Laser alignment of malononitrile at 20 GW/cm²

Treat malononitrile (SMILES N#CCC#N) as a rigid rotor with polarizabilities 8.36, 5.8 and 4.66 Å³ along its principal axes of inertia a, b and c (B3LYP/def2-SVPD), in a linearly polarized, nonresonant laser. With no angular momentum about the polarization, a state is a function of the polarization's direction n = (x, y, z) in that frame. In GHz, with L = −i n×∇ on the unit sphere, rounded rotational constants, a coupling of 0.3163 per Å³·GW/cm² and an isotropic shift dropped,

H = 21.1 L_x² + 2.9 L_y² + 2.59 L_z² − 23.4x² − 7.2y².

Ignoring nuclear spin, bound the ground level E, the distance δ to the lowest level that is odd under n → −n, and the alignment ⟨x²⟩. All claims are about this model, not about experiment.

Bounds, including derived ones, are rounded outwards (lower ones down, upper ones up). Percentages come from the printed numbers.

Write X = x², Y = y² and Z = z², so that X + Y + Z = 1. Since ‖(iL_x − w·yz)ψ‖² ≥ 0, L_x² ≥ w(Z − Y) − w²YZ for any real w, and cyclically for the other axes. The choices w = (−0.11, 2.07, −1.955) give

21.1 L_x² ≥ −2.321(Z − Y) − 0.25531YZ,
2.9 L_y² ≥ 6.003(X − Z) − 12.42621ZX,
2.59 L_z² ≥ −5.06345(Y − X) − 9.89904475XY,

so H ≥ U ≈ −12.334X − 9.942Y − 8.324Z − 0.255YZ − 12.426ZX − 9.899XY. A quadratic on a triangle is lowest at a corner, or at a stationary point of an edge or of the inside. The corners give −12.334, −9.942 and −8.324, and the stationary points −13.759 at (0.661, 0, 0.339), −13.757 at (0.621, 0.379, 0) and −13.762 at (0.642, 0.169, 0.189). Hence E ≥ −13.77, where the potential alone gives −23.4.

The table shows what each square is worth, with the other w's optimized again. If the w's add to zero, U is the local energy of the exponential of a quadratic form, as in Barta's method. Slack is the distance to the best upper bound below, −12.59875142, relative to the zero-point energy 10.8.

choice | bound | slack
all three free | −13.77 | 11%
sum zero: (−0.11, 2.1, −1.99) | −13.77 | 11%
without 21.1 L_x² | −13.86 | 12%
without 2.9 L_y² | −16.10 | 32%
without 2.59 L_z² | −15.82 | 30%

Here the third free parameter gains almost nothing over Barta's form.

From above, |x|² has ⟨x²⟩ = 5/7 and energy 5.49·4/3 − 23.4·5/7 − 7.2/7, so E ≤ −10.42, too high by 20% of the zero-point energy. To converge, keep the spherical harmonics of one parity up to degree J (Ritz's upper bound), and among the rest replace the potential by −23.4. That lowers H and leaves only degree J + 2 coupled, while higher degrees lie above 2.59(J + 4)(J + 5) − 23.4.

J (even, odd) | E | odd level | δ | time
0, 1 | [−14.8, −10.2] | [−11.3, −9.9] | [−1.1, 4.9] | 9 ms
2, 3 | [−12.614, −12.532] | [−10.900, −10.888] | [1.632, 1.726] | 10 ms
4, 5 | [−12.59878, −12.59847] | [−10.898120, −10.898098] | [1.70035, 1.70069] | 10 ms
6, 7 | [−12.59875176, −12.59875142] | [−10.898118260, −10.898118244] | [1.70063, 1.70064] | 20 ms

This passes the three squares at J = 2. Without the laser δ would be 5.49, so it is now 0.31 of that. E is concave in the coefficient 23.4 of −x², with slope −⟨x²⟩. It is at least −12.48437 at 23.2 and −12.71357 at 23.6, and at most −12.59875 midway. So (−12.48437 + 12.59875)/0.2 ≤ ⟨x²⟩ ≤ (−12.59875 + 12.71357)/0.2, and the a axis of malononitrile has 0.5719 ≤ ⟨x²⟩ ≤ 0.5741. The last Ritz state has means (0.573, 0.218, 0.209) for (X, Y, Z), uncertified.

Gaps and ratios use the printed bounds unless stated. Intermediate decimals and uncertified values are each rounded from full precision.